The anatomy of a DQG certificate for NaBH₂ with Na–B at 3.6 Å, (6e, 10o)

The model geometry is planar C2v, with these bond lengths in Å: Na–B 2.49; each B–H 1.22. Angle: H1–B–H2 112°. From there Na–B is set to 3.6 Å, the pieces moving rigidly. H is the Coulomb Hamiltonian of 6 electrons in the 10 natural orbitals of a ¹A₁ CASSCF/cc-pVDZ solution, with 6 inner orbitals (4 a₁, 1 b₁, 1 b₂) kept full. This finite model is defined by its integrals in double precision, and its lower bounds say nothing about the continuum.

Orbitals (C2v labels; main atomic weights; outer means beyond the valence shells):
1 (a₁): σ(B–H); H 1s 49%, B 2s 40%
2 (b₂): σ(B–H); H 1s 51%, B 2p 48%
3 (a₁): σ(Na–B); B 2p 43%, Na 3s 38%
4 (a₁): σ*(Na–B); Na 3s 58%, B 2p 27%
5 (b₂): σ*(B–H); H 1s 48%, B 2p 46%
6 (b₁): B 2pπ
7 (a₁): σ*(B–H); H 1s 49%, B 2s 29%
8 (a₁), 9 (b₂): outer
10 (b₁): outer B d

The determinant Φ with occupations |2220000000⟩ lies at −187.5776 hartree. E is H's lowest singlet eigenvalue, in millihartree (mEh) from there, and −E will be called the correlation energy. Which spin and symmetry blocks of the D, Q and G conditions carry the lower bound, and which squares hold its slack?

Energy bounds are rounded outwards (lower ones down, upper ones up). The gaps and percentages that follow come from the printed numbers, except the channels' shares in Φ and Ψ, which are rounded to add up to 100%.

⟨H⟩ is linear in the one- and two-electron density matrices (the moments), so its minimum under conditions that every state obeys is a lower bound, here certified in interval arithmetic. The minimizing moments are called the optimum. With annihilators a, occupations n = a†a and their total N, ⟨B†B⟩ ≥ 0 for any linear combination B of monomials aa (D), a†a† (Q) or a†a (G). For aaa (T1) or a†aa (T2), the three-electron terms cancel in ⟨B†B + BB†⟩ ≥ 0. T2′ is ⟨B†B + CC†⟩ ≥ 0, where C is of type a†aa and B adds single annihilators to it. The moments are spin-invariant, and obey the sum rules ⟨X(N − 6)⟩ = ⟨XS_z⟩ = 0 for X = 1 or a†a. So the 6 electrons form 6 singlet and 9 triplet pairs, and the 14 holes 28 and 63. The singlet operators are P(p,q) = (a_p↑a_q↓ + a_q↑a_p↓)/√2, P(p,p) = a_p↑a_p↓ and C(p,q) = (a†_p↑a_q↑ + a†_p↓a_q↓)/√2, and the triplets are represented by R(p,q) = a_p↑a_q↑ and M(p,q) = a†_p↑a_q↓. Each condition thus splits into a singlet and a triplet channel, which are matrices with a row for each operator.

Full CI (1,338 ¹A₁ functions) gives a state Ψ with the leading weights |2220000000⟩ 0.864, |2202000000⟩ 0.095, |1120101000⟩ 0.0053, |2200020000⟩ 0.0043, |2020200000⟩ 0.0034, |1210020000⟩ 0.0021 and occupations 1.969, 1.967, 1.784, 0.202, 0.021, 0.020, 0.018, 0.008, 0.007, 0.004. Ψ proves E ≤ −95.924 and is numerically exact, so a lower bound's gap to that is its own slack. DQG gives E ≥ −112.20 in 0.6 s, a gap of 16.276 mEh, or 17% of the correlation energy.

The multipliers found write H − L = Σ w B†B, with L the bound and w ≥ 0 in mEh, up to the sum rules and the spin average. So in Φ the squares add up to −L = 112.2 mEh. These are the largest, with the leading terms of each normalized B (all such details are uncertified).
block | terms of B that annihilate Φ | its other terms | w | ⟨B†B⟩ in Φ | product
G singlet A₁ | 0.50 C(1,7) + 0.48 C(2,9) + 0.48 C(2,5) + … | 0.12 C(4,3) + 0.09 C(3,3) + 0.08 C(5,2) + 0.07 C(7,1) − 0.07 C(1,1) + … | 823 | 0.028 | 23.0
G singlet A₁ | 0.73 C(3,4) − 0.32 C(1,7) + 0.21 C(1,4) + … | 0.23 C(4,3) + 0.15 C(3,3) − 0.08 C(1,1) − 0.07 C(2,2) + … | 181 | 0.053 | 9.59
D singlet A₁ | 0.56 P(6,6) + 0.49 P(6,10) + 0.28 P(4,4) + … | 0.17 P(3,3) + 0.06 P(1,3) + … | 255 | 0.031 | 7.91
Q singlet A₁ | 0.75 P†(1,1) + 0.63 P†(2,2) + … | 0.08 P†(7,7) + 0.06 P†(5,5) + 0.05 P†(8,8) + 0.05 P†(6,6) + 0.05 P†(9,9) + … | 295 | 0.023 | 6.79
That is 42% of the sum.

In Ψ they add up to the gap, and the bound would be exact if every B annihilated Ψ. These are the largest there.
block | terms of B that annihilate Φ | its other terms | w | ⟨B†B⟩ in Ψ | product
G singlet B₂ | 0.57 C(2,8) + 0.40 C(1,9) − 0.29 C(2,7) + … | 0.05 C(8,2) − 0.04 C(7,2) + 0.04 C(5,3) + 0.03 C(9,1) − 0.02 C(9,3) + … | 895 | 0.0012 | 1.07
G singlet B₂ | 0.43 C(2,7) − 0.36 C(4,5) − 0.34 C(2,8) + … | 0.03 C(7,2) − 0.03 C(9,1) + 0.03 C(4,2) + 0.02 C(5,1) − 0.02 C(8,2) + … | 299 | 0.0035 | 1.05
G singlet A₁ | 0.50 C(2,5) − 0.42 C(2,9) − 0.34 C(6,10) + … | −0.25 C(3,3) + 0.16 C(1,1) + 0.10 C(2,2) + 0.06 C(5,2) + … | 616 | 0.0013 | 0.801
D triplet B₂ | 0.73 R(2,7) − 0.49 R(2,8) + 0.41 R(1,5) + … | none above 0.01 | 704 | 0.0010 | 0.704
That is 22% of the sum.

Each channel's share of those two sums, over all its squares before rounding, and the bound without it:
channel | rows | in Φ | in Ψ | E ≥ without it | factor on the gap
D singlet | 55 | 26% | 20% | −130.7 | ×2.14
D triplet | 45 | < 1% | 11% | −118.2 | ×1.37
Q singlet | 55 | 10% | 6% | −115.05 | ×1.18
Q triplet | 45 | < 1% | < 1% | −112.20 | ×1.00
G singlet | 100 | 51% | 44% | −271.8 | ×10.8
G triplet | 100 | 13% | 19% | −119.8 | ×1.47

Without the G singlet, the optimum violates G, for example on orbitals 2 [σ(B–H)], 3 [σ(Na–B)], 4 [σ*(Na–B)] and 5 [σ*(B–H)]. Take B₁ = a†₄↓a₃↓, B₂ = a†₃↑a₄↑ and B₃ = a†₂↑a₅↑.
rounded mean of | Ψ | optimum
B₁†B₁ = n₃↓(1−n₄↓) = n₃↓ − n₃↓n₄↓ | 0.891 | 0.829
B₂†B₂ = (1−n₃↑)n₄↑ = n₄↑ − n₃↑n₄↑ | 0.099 | 0.137
B₃†B₃ = (1−n₂↑)n₅↑ = n₅↑ − n₂↑n₅↑ | 0.008 | 0.043
B₁†B₂ = a†₃↓a₄↓a†₃↑a₄↑ = a†₃↑a†₃↓a₄↓a₄↑ | −0.294 | −0.297
B₁†B₃ = a†₃↓a₄↓a†₂↑a₅↑ = −a†₂↑a†₃↓a₅↑a₄↓ | −0.026 | −0.187
B₂†B₃ = a†₄↑a₃↑a†₂↑a₅↑ = −a†₂↑a†₄↑a₅↑a₃↑ | 0.010 | −0.018
For B = B₁ + 2B₂ + 2B₃, the last column gives ⟨B†B⟩ = 0.829 + 4×0.137 + 4×0.043 − 4×0.297 − 4×0.187 − 8×0.018 = −0.531, against 0.119 in Ψ.

Without the D singlet, the optimum violates D, for example on orbitals 3 [σ(Na–B)] and 4 [σ*(Na–B)]. Take B₁ = a₃↓a₃↑ and B₂ = a₄↓a₄↑.
rounded mean of | Ψ | optimum
B₁†B₁ = n₃↑n₃↓ | 0.887 | 0.840
B₂†B₂ = n₄↑n₄↓ | 0.098 | 0.079
B₁†B₂ = a†₃↑a†₃↓a₄↓a₄↑ | −0.294 | −0.310
In the last column the cross term's size exceeds the Cauchy–Schwarz limit √(0.840×0.079) = 0.258. For B = B₁ + 3B₂, ⟨B†B⟩ = 0.840 + 9×0.079 − 6×0.310 = −0.309, against 0.005 in Ψ.

Without the G triplet, the optimum violates G, for example on orbitals 1, 2 [σ(B–H)]. Take B₁ = a†₂↑a₁↓ and B₂ = a†₁↑a₂↓.
rounded mean of | Ψ | optimum
B₁†B₁ = n₁↓(1−n₂↑) = n₁↓ − n₁↓n₂↑ | 0.012 | 0.005
B₂†B₂ = (1−n₁↑)n₂↓ = n₂↓ − n₁↑n₂↓ | 0.010 | 0.002
B₁†B₂ = a†₁↓a₂↑a†₁↑a₂↓ = −a†₁↑a†₁↓a₂↓a₂↑ | −0.006 | −0.009
In the last column the cross term's size exceeds the Cauchy–Schwarz limit √(0.005×0.002) = 0.003. For B = B₁ + B₂, ⟨B†B⟩ = 0.005 + 0.002 − 2×0.009 = −0.011, against 0.010 in Ψ.

Without the D triplet, the optimum violates D, for example on orbitals 2 [σ(B–H)] and 5 [σ*(B–H)]. For B = a₅↑a₂↑, B†B = n₂↑n₅↑ has the mean 0.0028 in Ψ, but −0.0016 in that optimum.

Without the Q singlet, the optimum violates Q, for example on orbitals 2 [σ(B–H)], 3 [σ(Na–B)] and 4 [σ*(Na–B)]. Take B₁ = a†₄↑a†₄↓, B₂ = a†₃↑a†₃↓ and B₃ = a†₂↑a†₂↓.
rounded mean of | Ψ | optimum
B₁†B₁ = (1−n₄↑)(1−n₄↓) = 1 − n₄↑ − n₄↓ + n₄↑n₄↓ | 0.896 | 0.891
B₂†B₂ = (1−n₃↑)(1−n₃↓) = 1 − n₃↑ − n₃↓ + n₃↑n₃↓ | 0.103 | 0.106
B₃†B₃ = (1−n₂↑)(1−n₂↓) = 1 − n₂↑ − n₂↓ + n₂↑n₂↓ | 0.009 | 0.008
B₁†B₂ = a₄↓a₄↑a†₃↑a†₃↓ = a†₃↑a†₃↓a₄↓a₄↑ | −0.294 | −0.294
B₁†B₃ = a₄↓a₄↑a†₂↑a†₂↓ = a†₂↑a†₂↓a₄↓a₄↑ | −0.006 | −0.004
B₂†B₃ = a₃↓a₃↑a†₂↑a†₂↓ = a†₂↑a†₂↓a₃↓a₃↑ | 0.003 | −0.013
For B = B₁ + 3B₂ + 3B₃, the last column gives ⟨B†B⟩ = 0.891 + 9×0.106 + 9×0.008 − 6×0.294 − 6×0.004 − 18×0.013 = −0.105, against 0.158 in Ψ.

Dropping a single symmetry block of G gives these lower bounds, and factors on the gap.
symmetry | rows | singlet | triplet
A₁ | 38 | −237.5 (×8.70) | −116.7 (×1.28)
A₂ | 12 | −112.21 (×1.00) | −112.20 (×1.00)
B₁ | 20 | −122.5 (×1.63) | −112.47 (×1.02)
B₂ | 30 | −138.9 (×2.64) | −114.02 (×1.11)

Adding three-index channels to DQG, one at a time:
added | rows | E ≥ | gap closed | seconds
T1 doublet | 330 | −108.23 | 24% | 1.1
T1 quartet | 120 | −112.06 | 0.9% | 0.9
T2′ doublet | 1010 | −96.440 | 97% | 7.2
T2′ quartet | 450 | −104.21 | 49% | 1.3
all four | 1910 | −96.434 | 97% | 9.7